The ground-state spin of Mn₁₂ as a 12-site fragment of the face-centred cubic lattice

Sites 1…9 are Mn³⁺ (s = 2); sites 10, 11, 12 are Mn²⁺ (s = 5/2). H = Σ J Sᵢ·Sⱼ over 18 bonds (model values, cm⁻¹):
J = 10 on 1–2, 2–3, 3–4, 3–5, 3–6, 4–5, 4–8, 4–9, 5–6, 5–9, 6–9, 7–8
J = 3 on 10–11, 10–12, 11–12
J = −2 on 5–10, 6–10, 9–10
Without diagonalizing, which total spin from 1/2 to 51/2 has the least energy E(S)? M is the total Sᶻ.

Bounds are rounded outwards (lower ones down, upper ones up). Differences and the percentage come from the printed bounds.

Lieb–Mattis fails on the loop 3–4–5–3, with its 3 antiferromagnetic bonds. A best collinear state turns 2, 4, 5, 6, 7, 10 down and frustrates 4–5, 5–6, 9–10, 11–12, for an energy −566.25 + 2×108.75 = −348.75 and |M| = 1/2. Others tie with it at |M| = 9/2. A matrix-product state certifies E(1/2) ≤ −451.64. Any sector with a lower bound above that is out.

Split H − 20M into solvable pieces, whose minima add up to a lower bound. S(A) sums the spins on the sites A, and a ⊗ b → c gives the sizes of two spins and of their sum. M′ is a piece's own M:
  10 S₁·S₂ − 20M′ is least at 2 ⊗ 2 → 1: 10×(−5) − 20×1 = −70; likewise S₇·S₈
  6 S₂·S₃ is least at 2 ⊗ 2 → 0: 6×(−6) = −36; likewise S₄·S₈
  −2 S₅·S₁₀ is least at 2 ⊗ 5/2 → 9/2: 2×(−5) = −10
  −2 S₆·S₁₀ is least at 2 ⊗ 5/2 → 9/2: 2×(−5) = −10; likewise S₉·S₁₀
  4 S₃·S(2,6) is least at 2 ⊗ 4 → 2: 4×(−10) = −40; likewise S₄·S(8,9)
  3.5 S(3,4,5)² − 7M′ is least at spin 0: 3.5×0 − 7×0 = 0
  1.5 S(3,5,6)² − 3M′ is least at spin 0: 1.5×0 − 3×0 = 0; likewise S(4,5,9)²
  3.5 S(5,6,9)² − 7M′ is least at spin 0: 3.5×0 − 7×0 = 0
  1.5 S(10,11,12)² − 20M′ is least at spin 13/2: 1.5×48.75 − 20×(13/2) = −56.875
  3 S(3,9)·S(4,6) − 10M′ is least at 4 ⊗ 4 → 3: 3×(−14) − 10×3 = −72
Bonds in several pieces get their full J: 6 + 4 = 10 on 2–3; 7 + 3 = 10 on 3–4, 3–5, 5–6, 6–9; 4 + 2×3 = 10 on 3–6 (and bonds equivalent by symmetry). The pieces' fields total 20 on 1, 2, 7, 8, 10, 11, 12; 10 + 7 + 3 = 20 on 3, 4, 6, 9; 2×7 + 2×3 = 20 on 5. Subtract the squares' s(s+1) terms, 219.375. The sum is −2×70 − 2×36 − 10 − 2×10 − 2×40 − 56.875 − 72 − 219.375 = −670.25, so at M = S, E(S) ≥ −670.25 + 20S. That reaches −451.64 at S ≈ 10.93, and excludes S ≥ 23/2.

A moment bound minimizes ⟨H⟩ requiring only ⟨O†O⟩ ≥ 0 for spin polynomials O of a given degree (at degree 3, scalars and vectors on connected sites), and that S² acts as S(S+1) in the moments used. Optimality adds two facts about a sector's lowest state: ⟨[H, Sᵢ·Sⱼ×Sₖ]⟩ = 0, and ⟨[O, [H, O]]⟩ ≥ 0 for O = Σ c Sᵢ·Sⱼ. Certified bounds on E(S) (costs are for S = 1/2), with a dash where one wasn't run:
S | multiplets | degree 1 (32 moments, <0.1 s) ≥ | degree 2 (891, 1 s) ≥ | + optimality (891, 2 s) ≥ | + degree 3 (2799, 13 s) ≥ | trial ≤
1/2 | 1,110,445 | −557.64 | −454.49 | −453.99 | −452.45 | −451.64
3/2 | 2,110,361 | −555.75 | −452.30 | −451.79 | −450.08 | −448.67
5/2 | 2,906,751 | −552.28 | −448.49 | – | – | –
7/2 | 3,437,944 | −547.23 | −443.00 | – | – | –
9/2 | 3,680,921 | −540.62 | −435.76 | – | – | –
11/2 | 3,651,081 | −532.42 | −426.73 | – | – | –
13/2 | 3,395,161 | −522.61 | −415.89 | – | – | –
15/2 | 2,979,536 | −511.17 | −403.26 | – | – | –
17/2 | 2,476,917 | −498.04 | −388.81 | – | – | –
19/2 | 1,954,363 | −483.22 | −372.53 | – | – | –
21/2 | 1,464,731 | −466.67 | −354.39 | – | – | –
The spins not listed are already excluded.

Degree 1 removes none; degree 2 removes S = 5/2 to 21/2; optimality removes none; degree 3 removes S = 3/2. E(1/2) is enclosed to 0.81 cm⁻¹ (0.18% of 451.64). So the ground state has S = 1/2. The lowest level of another spin lies between −450.08 + 451.64 = 1.56 and −448.67 + 452.45 = 3.78 cm⁻¹ higher.

Uncertified, symmetrized ⟨Sᵢ·Sⱼ⟩ at S = 1/2 in the last relaxation (trial state in brackets), for one bond of each symmetry class: −5.35 (−5.36) on 1–2, −4.32 (−4.32) on 2–3, −3.69 (−3.65) on 3–4, −1.46 (−1.49) on 3–5, −4.04 (−4.00) on 3–6, −1.26 (−1.29) on 5–6, 2.85 (2.71) on 5–10, −4.42 (−4.39) on 6–9, −0.34 (−0.37) on 6–10, −4.04 (−3.45) on 10–11, −4.76 (−5.75) on 11–12.